Density-matrix bounds for fluorine azide (FNNN) as F–N1–N2 bends, (8e, 8o)

The model geometry is planar Cs, with these bond lengths in Å: N1–F 1.35; N1–N2 1.24; N2–N3 1.13. Angles: N1–N2–N3 180°, F–N1–N2 113°. From there the angle F–N1–N2 is set to θ = 90°, 105°, 120°, 135°, 150°, 165° and 180°, the two arms turning rigidly in the molecular plane. At each point H is the Coulomb Hamiltonian of 8 electrons in the 8 natural orbitals of a ¹A′ CASSCF/cc-pVDZ solution, with 11 inner orbitals (9 a′, 2 a″) kept full. This finite model is defined by its integrals in double precision, and its lower bounds say nothing about the continuum.

Orbitals at 120° (Cs labels; main atomic weights):
1 (a′): σ(N1–N2); N1 2p 46%, N2 2p 33%
2 (a′): σ(N1–F); F 2p 49%, N1 2p 31%
3 (a′): in-plane π(N2–N3); N3 2p 40%, N2 2p 39%
4 (a″): nonbonding π; N1 2p 53%, N3 2p 45%
5 (a″): π*(N–N); N2 2p 37%, N3 2p 31%
6 (a′): in-plane π*(N2–N3); N3 2p 50%, N2 2p 28%
7 (a′): σ*(N1–F); N1 2p 41%, F 2p 23%, N2 2p 13%
8 (a′): σ*(N1–N2); N1 2p 44%, N2 2s 27%

E(θ) is H's lowest singlet eigenvalue, in millihartree (mEh) from −262.601 hartree. The correlation energy will mean its depth below the restricted Hartree–Fock solution of H that is reached from Φ, the closed-shell determinant of these orbitals with most weight in that state. How do the lower bounds hold up along this path, and do MP2 or coupled cluster fall below them?

Energy bounds are rounded outwards (lower ones down, upper ones up), and MP2, CCSD and CCSD(T) energies towards E. The bounds' gaps, and the percentages that follow, come from the printed numbers.

⟨H⟩ is linear in the one- and two-electron density matrices (the moments), so its minimum under conditions that every state obeys is a lower bound, here certified in interval arithmetic. The minimizing moments are called the optimum. With annihilators a, occupations n = a†a and their total N, ⟨B†B⟩ ≥ 0 for any linear combination B of monomials aa (D), a†a† (Q) or a†a (G). For aaa (T1) or a†aa (T2), the three-electron terms cancel in ⟨B†B + BB†⟩ ≥ 0. The moments are spin-invariant, and obey the sum rules ⟨X(N − 8)⟩ = ⟨XS_z⟩ = 0 for X = 1 or a†a.

Full CI gives the trial state Ψ (¹A′), which is numerically exact, so the gaps below are the lower bounds' own slack.
θ | natural occupations | weight of Φ | correlation energy | E ≤
90° | 1.98 1.96 1.93 1.92 0.08 0.08 0.04 0.02 | 0.90 | 151 | −142.180
105° | 1.98 1.96 1.93 1.92 0.08 0.08 0.04 0.02 | 0.90 | 151 | −163.875
120° | 1.98 1.96 1.92 1.92 0.08 0.08 0.04 0.02 | 0.90 | 153 | −153.601
135° | 1.98 1.95 1.92 1.92 0.09 0.08 0.05 0.02 | 0.89 | 158 | −124.306
150° | 1.98 1.95 1.92 1.91 0.10 0.08 0.05 0.02 | 0.88 | 165 | −85.192
165° | 1.98 1.95 1.92 1.92 0.08 0.07 0.06 0.02 | 0.89 | 176 | −49.319
180° | 1.98 1.95 1.93 1.93 0.07 0.06 0.06 0.02 | 0.90 | 176 | −33.653

Lower bounds, with each gap as a share of the correlation energy:
θ | DQ | DQG | DQG+T1 | DQG+T1+T2
90° | −1091 (628%) | −160.89 (12%) | −148.77 (4.4%) | −143.426 (0.83%)
105° | −1287 (744%) | −183.81 (13%) | −170.81 (4.6%) | −165.076 (0.80%)
120° | −1357 (787%) | −174.4 (14%) | −161.03 (4.9%) | −154.861 (0.82%)
135° | −1365 (785%) | −145.8 (14%) | −132.45 (5.2%) | −125.709 (0.89%)
150° | −1285 (727%) | −106.8 (13%) | −94.29 (5.5%) | −86.788 (0.97%)
165° | −995 (537%) | −69.7 (12%) | −58.78 (5.4%) | −50.916 (0.91%)
180° | −1038 (571%) | −54.1 (12%) | −43.07 (5.4%) | −35.100 (0.82%)
mean seconds | 0.1 | 0.2 | 0.5 | 4.0

Next is the DQG optimum, uncertified. An eigenvalue is the least value of a condition's mean square over B with coefficients of norm 1 (– if above −10⁻⁵).
θ | DQG gap | largest difference from Ψ's occupations | T1 eigenvalue | T2 eigenvalue | gap closed by T1
90° | 18.71 | 0.014 | −0.012 | −0.017 | 65%
105° | 19.935 | 0.014 | −0.013 | −0.017 | 65%
120° | 20.799 | 0.016 | −0.013 | −0.018 | 64%
135° | 21.494 | 0.017 | −0.013 | −0.019 | 62%
150° | 21.608 | 0.019 | −0.014 | −0.022 | 58%
165° | 20.381 | 0.023 | −0.013 | −0.016 | 54%
180° | 20.447 | 0.031 | −0.011 | −0.014 | 54%

At 120°, Ψ has the leading weights |22220000⟩ 0.896, |22202000⟩ 0.026, |22020200⟩ 0.020 (digits are occupations of that point's natural orbitals, in order). The DQG optimum violates T1, for example on orbitals 3 [in-plane π(N2–N3)], 4 [nonbonding π], 5 [π*(N–N)] and 6 [in-plane π*(N2–N3)]. Take B₁ = a₆↓a₄↑a₃↑ and B₂ = a₅↑a₄↓a₄↑ (braces are anticommutators).
rounded mean of | Ψ | DQG
{B₁†, B₁} = n₃↑n₄↑n₆↓ + (1−n₃↑)(1−n₄↑)(1−n₆↓) = 1 − n₃↑ − n₄↑ − n₆↓ + n₃↑n₄↑ + n₃↑n₆↓ + n₄↑n₆↓ | 0.0108 | 0.0062
{B₂†, B₂} = n₄↑n₄↓n₅↑ + (1−n₄↑)(1−n₄↓)(1−n₅↑) | 0.0006 | −0.0010
{B₁†, B₂} = −[n₄↑ + (1−n₄↑)]a†₃↑a†₆↓a₅↑a₄↓ = −a†₃↑a†₆↓a₅↑a₄↓ | −0.0011 | −0.0055
The last column's −0.0010 for B₂ is already impossible, and the cross term makes it worse. For B = B₁ + B₂, ⟨B†B + BB†⟩ = 0.0062 − 0.0010 − 2×0.0055 = −0.0058, against 0.0092 in Ψ. Alone, this 2×2 block gives E ≥ −174.2, closing 1.0% of the gap.

That optimum also violates T2, for example on orbitals 3 [in-plane π(N2–N3)], 4 [nonbonding π] and 5 [π*(N–N)]. Take B₁ = a†₃↓a₄↑a₃↑ and B₂ = a†₅↓a₅↑a₄↑.
rounded mean of | Ψ | DQG
{B₁†, B₁} = n₃↑(1−n₃↓)n₄↑ + (1−n₃↑)n₃↓(1−n₄↑) = n₃↓ − n₃↑n₃↓ + n₃↑n₄↑ − n₃↓n₄↑ | 0.0104 | 0.0060
{B₂†, B₂} = n₄↑n₅↑(1−n₅↓) + (1−n₄↑)(1−n₅↑)n₅↓ | 0.0012 | −0.0005
{B₁†, B₂} = −[n₄↑ + (1−n₄↑)]a†₃↑a†₅↓a₅↑a₃↓ = −a†₃↑a†₅↓a₅↑a₃↓ | −0.0015 | −0.0044
The last column's −0.0005 for B₂ is already impossible, and the cross term makes it worse. For B = B₁ + B₂, ⟨B†B + BB†⟩ = 0.0060 − 0.0005 − 2×0.0044 = −0.0033, against 0.0086 in Ψ. Alone, this 2×2 block gains next to nothing.

At 150°, where the DQG gap is largest in mEh, Ψ has the leading weights |22220000⟩ 0.883, |22020200⟩ 0.022, |22202000⟩ 0.021. The DQG optimum violates T1, for example on orbitals 3 [nonbonding π], 4 [mixed] and 6 [π*(N–N)]. Take B₁ = a₆↓a₄↑a₃↑ and B₂ = a₆↑a₄↓a₃↑.
rounded mean of | Ψ | DQG
{B₁†, B₁} = n₃↑n₄↑n₆↓ + (1−n₃↑)(1−n₄↑)(1−n₆↓) = 1 − n₃↑ − n₄↑ − n₆↓ + n₃↑n₄↑ + n₃↑n₆↓ + n₄↑n₆↓ | 0.0101 | 0.0059
{B₂†, B₂} = n₃↑n₄↓n₆↑ + (1−n₃↑)(1−n₄↓)(1−n₆↑) | 0.0021 | −0.0001
{B₁†, B₂} = [n₃↑ + (1−n₃↑)]a†₄↑a†₆↓a₆↑a₄↓ = a†₄↑a†₆↓a₆↑a₄↓ | 0.0026 | 0.0061
The last column's −0.0001 for B₂ is already impossible, and the cross term makes it worse. For B = B₁ − B₂, ⟨B†B + BB†⟩ = 0.0059 − 0.0001 − 2×0.0061 = −0.0064, against 0.0070 in Ψ. Alone, this 2×2 block gains next to nothing.

That optimum also violates T2, for example on orbitals 3 [nonbonding π], 5 [mixed] and 6 [π*(N–N)]. For B = a†₅↓a₆↑a₃↑, {B†, B} = n₃↑(1−n₅↓)n₆↑ + (1−n₃↑)n₅↓(1−n₆↑) = n₅↓ − n₃↑n₅↓ + n₃↑n₆↑ − n₅↓n₆↑ has the mean 0.0016 in Ψ, but −0.0018 in that optimum. Alone, this inequality gains next to nothing.

At 180°, Ψ has the leading weights |22220000⟩ 0.896, |22110110⟩ 0.021, |20222000⟩ 0.017. The DQG optimum violates T1, for example on orbitals 3 [nonbonding π], 5 [σ*(N1–F)] and 6 [π*(N–N)]. Take B₁ = a₆↑a₅↓a₅↑ and B₂ = a₆↑a₃↓a₃↑.
rounded mean of | Ψ | DQG
{B₁†, B₁} = n₅↑n₅↓n₆↑ + (1−n₅↑)(1−n₅↓)(1−n₆↑) = 1 − n₅↑ − n₅↓ − n₆↑ + n₅↑n₅↓ + n₅↑n₆↑ + n₅↓n₆↑ | 0.9292 | 0.9150
{B₂†, B₂} = n₃↑n₃↓n₆↑ + (1−n₃↑)(1−n₃↓)(1−n₆↑) | 0.0041 | 0.0020
{B₁†, B₂} = [n₆↑ + (1−n₆↑)]a†₅↑a†₅↓a₃↓a₃↑ = a†₅↑a†₅↓a₃↓a₃↑ | −0.0524 | −0.0689
In the last column the cross term's size exceeds the Cauchy–Schwarz limit √(0.9150×0.0020) = 0.0428. For B = B₁ + 9B₂, ⟨B†B + BB†⟩ = 0.9150 + 81×0.0020 − 18×0.0689 = −0.1632, against 0.3181 in Ψ. Alone, this 2×2 block gains next to nothing.

MP2, CCSD (iterated from the CISD amplitudes) and CCSD(T) are floating-point values for the same H, on the restricted Hartree–Fock solution that Φ relaxes to.
θ | HOMO–LUMO gap (hartree) | MP2 | CCSD | CCSD(T)
90° | 0.61 | −111.7 | −140.0 | −141.02
105° | 0.58 | −133.4 | −161.7 | −162.78
120° | 0.57 | −123.3 | −151.2 | −152.44
135° | 0.55 | −94.8 | −121.6 | −122.98
150° | 0.54 | −59.9 | −81.7 | −83.55
165° | 0.56 | −40.5 | −44.9 | −47.77
180° | 0.59 | −26.4 | −29.7 | −32.20
All the values shown lie above the upper bounds, and so above E.

One point's lower bound and another's upper bound enclose E(180°) − E(105°), which the trial energies put at 130.222.
conditions | at least | at most | width over that
DQG | −54.1 − (−163.875) = 109.775 | −33.653 − (−183.81) = 150.157 | 31%
DQG+T1 | −43.07 − (−163.875) = 120.805 | −33.653 − (−170.81) = 137.157 | 13%
DQG+T1+T2 | −35.100 − (−163.875) = 128.775 | −33.653 − (−165.076) = 131.423 | 2.0%
DQG+T1 proves that 105° is the lowest of these points in this orbital space, whereas DQG cannot rule out 120°.